Pairing of 15 active neutrons in the orbits above ¹³²Sn: quasi-spin bounds

Above a frozen core, the model keeps five levels (f7/2, p3/2, p1/2, h9/2, f5/2) at ε = 0, 0.9, 1.4, 1.6, 2 MeV, with room for 4, 2, 1, 5, 3 time-reversed pairs. Of the 15 neutrons, one in f5/2 stays unpaired (seniority 1), and its fixed energy 2 is left out. With p_j pairs in level j, and S₊ = Σ S_j₊ creating a pair in any state,
H = 1.8 p₂ + 2.8 p₃ + 3.2 p₄ + 4 p₅ − G S₊S₋, G = 0.25 MeV.
Bound the lowest energy E in this sector.

Bounds are rounded outwards (lower ones down, upper ones up), and the terms that go into them to the safe side. Gaps come from the printed numbers, unless stated otherwise.

Blocking leaves Ω = 4, 2, 1, 5, 2 places for 7 pairs. The levels are quasi-spins 2, 1, 1/2, 5/2, 1, with S_j₊S_j₋ = p_j(Ω_j − p_j + 1). The Fermi sea p = (4, 2, 1, 0, 0) gives E ≤ 6.4 − 0.25·(4·1 + 2·1 + 1·1) = 4.65. The total quasi-spin is ≤ 7, so its Casimir gives S₊S₋ ≤ 7·8 = 56 and E ≥ 6.4 − 0.25·56 = −7.6. The state φ that attains 56 fills each level to 1/2, and has energy (1/2)·30.4 − 14 ≤ 1.20.

Schur complement. The state φ draws 7 of 14 places without replacement, so its energy variance is (7·7/13)·[97.52/14 − (30.4/14)²] ≤ 8.484. Orthogonal to φ the quasi-spin is ≤ 6, so S₊S₋ ≤ 6·7 and H ≥ 6.4 − 0.25·42 = −4.1. The lower root of (1.2 − E)(−4.1 − E) = 8.484 gives E ≥ −5.39.

Pair vibrations (RPA). Close the lowest two levels, with six pairs and energy 3.6. Let b = S_j₋/√Ω_j above and S_j₊/√Ω_j below. Then b†b is at most the number of excitations and [b, b†] ≤ 1, so Bogoliubov's sum of squares for true bosons, if stable, still bounds H from below. Give the bosons the coupling 0.066, and bound the other 0.184 of G by the Casimir. The modes solve
4/z + 2/(z − 1.8) + 1/(2.8 − z) + 5/(3.2 − z) + 2/(4 − z) = 1/0.066.
At z = 2.416 the left side is at most 1.656 + 3.247 + 2.605 + 6.378 + 1.263 < 1/0.066, so this chemical potential is stable, and the roots below that are ≤ 0.29 and 2.132. Their shifts from the closed levels give the zero-point energy, and the extra pair counts at the chemical potential, so E ≥ 3.6 + 2.416 − (0.29 − 0) − (2.132 − 1.8) − 0.184·56 ≥ −4.91.

Barta. No off-diagonal element of H is positive, so E is at least the least local energy Hψ/ψ of any ψ > 0. With the amplitude Π x_j^p_j on each placement of the 7 pairs, Hψ/ψ = Σ 2ε_j p_j − G[7 + (Σ p_j/x_j)(Σ (Ω_j − p_j) x_j)]. For x = 1, 0.765, 0.55, 0.473, 0.375, the five lowest of the 80 fillings p and the highest are
(0, 0, 0, 5, 2): 24 − 0.25·(7 + 15.905·6.08) ≥ −1.93
(4, 0, 0, 1, 2): 11.2 − 0.25·(7 + 11.448·3.972) ≥ −1.92
(4, 2, 1, 0, 0): 6.4 − 0.25·(7 + 8.433·3.115) ≥ −1.92
(4, 2, 0, 1, 0): 6.8 − 0.25·(7 + 8.729·3.192) ≥ −1.92
(4, 0, 0, 3, 0): 9.6 − 0.25·(7 + 10.343·3.776) ≥ −1.92
(0, 2, 1, 4, 0): 19.2 − 0.25·(7 + 12.89·5.223) ≥ 0.61
So E ≥ −1.93.

Two-level pieces. Write H as a sum of four pieces, each with one step of the spectrum and a share of G, so that E is at least the sum of their minima. With q pairs above level k, a piece is tridiagonal in q, for two quasi-spins that Perron–Frobenius makes maximal.
k | piece | quasi-spins | q | lowest ≥
1 | 1.8 q − 0.1175 S₊S₋ | 2, 5 | 3 to 7 | 1.025
2 | 1 q − 0.08 S₊S₋ | 3, 4 | 1 to 7 | −1.303
3 | 0.4 q − 0.0325 S₊S₋ | 7/2, 7/2 | 0 to 7 | −0.754
4 | 0.8 q − 0.02 S₊S₋ | 6, 1 | 0 to 2 | −0.883
Piece 1 has diagonal (2.11, 3.205, 4.77, 6.805, 9.31) and off-diagonal −0.1175·(√112, √180, √180, √112). Shifted by −1.025, its pivots are 1.09, 0.755, 0.453, 0.291, 3.0 > 0.
Piece 2 has diagonal (−0.12, 0.08, 0.6, 1.44, 2.6, 4.08, 5.88) and off-diagonal −0.08·(√84, √180, √240, √240, √180, √84). Shifted by 1.303, its pivots are 1.18, 0.929, 0.662, 0.424, 0.281, 1.28, 6.8 > 0.
Piece 4 has diagonal (−0.84, −0.08, 0.76) and off-diagonal −0.02·(√84, √84). Shifted by 0.883, its pivots are 0.0430, 0.0216, 0.088 > 0.
Summing all four, E ≥ −1.92.

The projected BCS state (S₁₊ + 0.61 S₂₊ + 0.44 S₃₊ + 0.39 S₄₊ + 0.31 S₅₊)⁷|blocked⟩/7! has a squared norm of about 1.96, the t⁷ coefficient of (1 + t)⁴ (1 + 0.3721 t)² (1 + 0.1936 t) (1 + 0.1521 t)⁵ (1 + 0.0961 t)². It has ⟨p⟩ ≈ 3.21, 1.17, 0.407, 1.73, 0.487 and, from unrounded values, Σ 2ε_j⟨p_j⟩ ≤ 10.71979 and ⟨S₊S₋⟩ ≥ 47.37809, so E ≤ 10.71979 − 0.25·47.37809 ≤ −1.1247. Barta's least and greatest local energies Hψ/ψ for a converged ψ > 0 (80 components, 20 ms) give −1.1301 ≤ E ≤ −1.1300, with ⟨p⟩ ≈ 3.21, 1.16, 0.409, 1.73, 0.491. That upper bound is a gain of 5.78 MeV on the sea, of which this projected state misses 0.092%.

The column G = 0.25 gives the gap from each lower bound above to −1.1300, as a share of that gain. The other two use their own gains, and retuned, unrounded bounds.
method | G = 0.0625 | G = 0.25 | G = 1 | time
Casimir | 1027% | 112% | 20% | <1 ms
Schur | 1057% | 74% | 1.7% | <1 ms
bosons | 58% | 65% | 13% | 0.1 s
Barta | 116% | 14% | 0.80% | 20 ms
two-level pieces | 151% | 14% | 0.62% | 50 ms